Critical couplings of the tail 1/r³ with interior 1/r, from Birman–Schwinger traces

In the continuum in three dimensions, H = −∇² − g v(r) (ħ = 1, mass ½), with v(r) = 1/r for r < 1 and v(r) = 1/r³ beyond. Bound states with ℓ = 0 appear at couplings g₁ < g₂ < …. Bound the first two from the sums Tₙ = Σⱼ gⱼ⁻ⁿ, then repeat for ℓ = 1 and for ℓ = 2.

Bounds are rounded outwards (lower ones down, upper ones up). Percentages come from the printed numbers.

At zero energy and r < 1 the radial function is f, with f″ + 2f′/r = −g v f and f(0) = 1, and for r > 1 the decaying radial function is h/r, with h″ = −g v h and h(∞) = 1. They match when the Jost function D(g) = f h + (f′h − f h′), at r = 1, vanishes. In f = Σ(−g)ⁿfₙ and h = Σ(−g)ⁿhₙ, each order multiplies by v and then turns r^p into r^(p+2)/((p + 2)(p + 3)) inside, and r^(−p) into r^(2−p)/((p − 2)(p − 1)) outside. With D = Σ(−g)ⁿdₙ:

f₁ = r/2 and h₁ = 1/(2r), so at r = 1, f₁ = 1/2, f₁′ = 1/2, h₁′ = −1/2
d₁ = 1 + 1 = 2
f₂ = r²/12 and h₂ = 1/(12r²), so at r = 1, f₂ = 1/12, f₂′ = 1/6, h₂′ = −1/6
d₂ = 1/4 + 3/4 + 1/4 = 5/4 = 1.25
f₃ = r³/144 and h₃ = 1/(144r³), so at r = 1, f₃ = 1/144, f₃′ = 1/48, h₃′ = −1/48
d₃ = 1/36 + 1/6 + 1/6 + 1/36 = 7/18 ≈ 0.3888889
d₄ = 7/96, d₅ = 11/1200, d₆ = 143/172800

Decimals are shown rounded, and later steps use unrounded values. D is the determinant Π(1 − g/gⱼ) of a positive kernel, so T₁ = d₁, T₂ = d₁T₁ − 2d₂, and so on by Newton's identities:

T₂ = 4 − 5/2 = 3/2 = 1.5
T₃ = 3 − 5/2 + 7/6 = 5/3 ≈ 1.666667
T₄ = 10/3 − 15/8 + 7/9 − 7/24 = 35/18 ≈ 1.944444
T₅ ≈ 2.288889, T₆ ≈ 2.699363

Positivity means Tₙ^(−1/n) < g₁ < Tₙ₋₁/Tₙ. By Bonferroni's inequalities, the first zero of D cut off at order n is a lower bound for odd n and an upper one for even n. A validated node count gives 0.8474894 < g₁ < 0.8474895, and brackets give each printed bound's relative error, from the middle of that interval.

n | Tₙ^(−1/n) | Tₙ₋₁/Tₙ | zero at order n
1 | 0.500 (41%) | none | 0.500 (41%)
2 | 0.816 (3.7%) | 1.334 (57%) | none
3 | 0.8434 (0.48%) | 0.900 (6.2%) | 0.801 (5.5%)
4 | 0.84683 (0.078%) | 0.8572 (1.1%) | 0.8545 (0.83%)
5 | 0.84737 (0.014%) | 0.8496 (0.25%) | 0.84697 (0.061%)
6 | 0.847467 (0.0026%) | 0.84794 (0.053%) | 0.847520 (0.0036%)

Four traces also define a 2×2 Ritz problem, (T₁ − gT₂)(T₃ − gT₄) = (T₂ − gT₃)², or g² − 10g + 39/5 = 0. Its roots G₁ ≈ 0.85271 and G₂ ≈ 9.1473 give g₁ ≤ 0.8528, 1.8 times closer than T₃/T₄, and g₂ ≤ 9.15. Taking G₂⁻⁴ ≈ 0.000143 out of T₄ raises that trace's bound from 0.846839 to g₁ ≥ 0.846855, which removes 2.5% of its error. Taking G₁⁻² ≈ 1.3753 out of T₂ gives g₂ ≥ 2.83, which is 23% below the node count's g₂ ≈ 3.6705.

For ℓ = 1, the divisors are (p + 2)(p + 5) and (p − 2)(p + 1), and D = f h + (f′h − f h′)/3:
f₁ = r/4 and h₁ = 1/(4r), so at r = 1, f₁ = 1/4, f₁′ = 1/4, h₁′ = −1/4
d₁ = 1/3 + 1/3 = 2/3 ≈ 0.6666667
f₂ = r²/40 and h₂ = 1/(40r²), so at r = 1, f₂ = 1/40, f₂′ = 1/20, h₂′ = −1/20
d₂ = 1/24 + 5/48 + 1/24 = 3/16 = 0.1875
f₃ = r³/720 and h₃ = 1/(720r³), so at r = 1, f₃ = 1/720, f₃′ = 1/240, h₃′ = −1/240
d₃ = 1/360 + 1/80 + 1/80 + 1/360 = 11/360 ≈ 0.03055556
d₄ = 143/43200
T₂ = 4/9 − 3/8 = 5/72 ≈ 0.06944444
T₃ = 5/108 − 1/8 + 11/120 = 7/540 ≈ 0.01296296
T₄ = 7/810 − 5/384 + 11/540 − 143/10800 = 713/259200 ≈ 0.002750772
Then g² − (528/13)g + 2160/13 = 0, so 4.366 ≤ g₁ ≤ 4.62 and, from T₃, 7.1 ≤ g₂ ≤ 36.1.

For ℓ = 2, the divisors are (p + 2)(p + 7) and (p − 2)(p + 3), and D = f h + (f′h − f h′)/5:
f₁ = r/6 and h₁ = 1/(6r), so at r = 1, f₁ = 1/6, f₁′ = 1/6, h₁′ = −1/6
d₁ = 1/5 + 1/5 = 2/5 = 0.4
f₂ = r²/84 and h₂ = 1/(84r²), so at r = 1, f₂ = 1/84, f₂′ = 1/42, h₂′ = −1/42
d₂ = 1/60 + 7/180 + 1/60 = 13/180 ≈ 0.07222222
f₃ = r³/2016 and h₃ = 1/(2016r³), so at r = 1, f₃ = 1/2016, f₃′ = 1/672, h₃′ = −1/672
d₃ = 1/1260 + 1/315 + 1/315 + 1/1260 = 1/126 ≈ 0.007936508
d₄ = 17/28224
T₂ = 4/25 − 13/90 = 7/450 ≈ 0.01555556
T₃ = 7/1125 − 13/450 + 1/42 = 1/875 ≈ 0.001142857
T₄ = 2/4375 − 91/81000 + 1/315 − 17/7056 = 3929/39690000 ≈ 0.00009899219
Then g² − (15588/167)g + 153720/167 = 0, so 10.02 ≤ g₁ ≤ 11.21 and, from T₃, 13.2 ≤ g₂ ≤ 82.2.

In these two cases node counts give g₁ ≈ 4.4125 and 10.290, and g₂ ≈ 10.177 and 19.235, so g₂/g₁ goes from 4.33 to 2.31 and 1.87. Bargmann's 1/T₁ now falls short of g₁ by 66% and 76%, and T₂^(−1/2) by 14% and 22%. Since 9.15 < 10.02, the second ℓ = 0 level binds before the first ℓ = 2 level.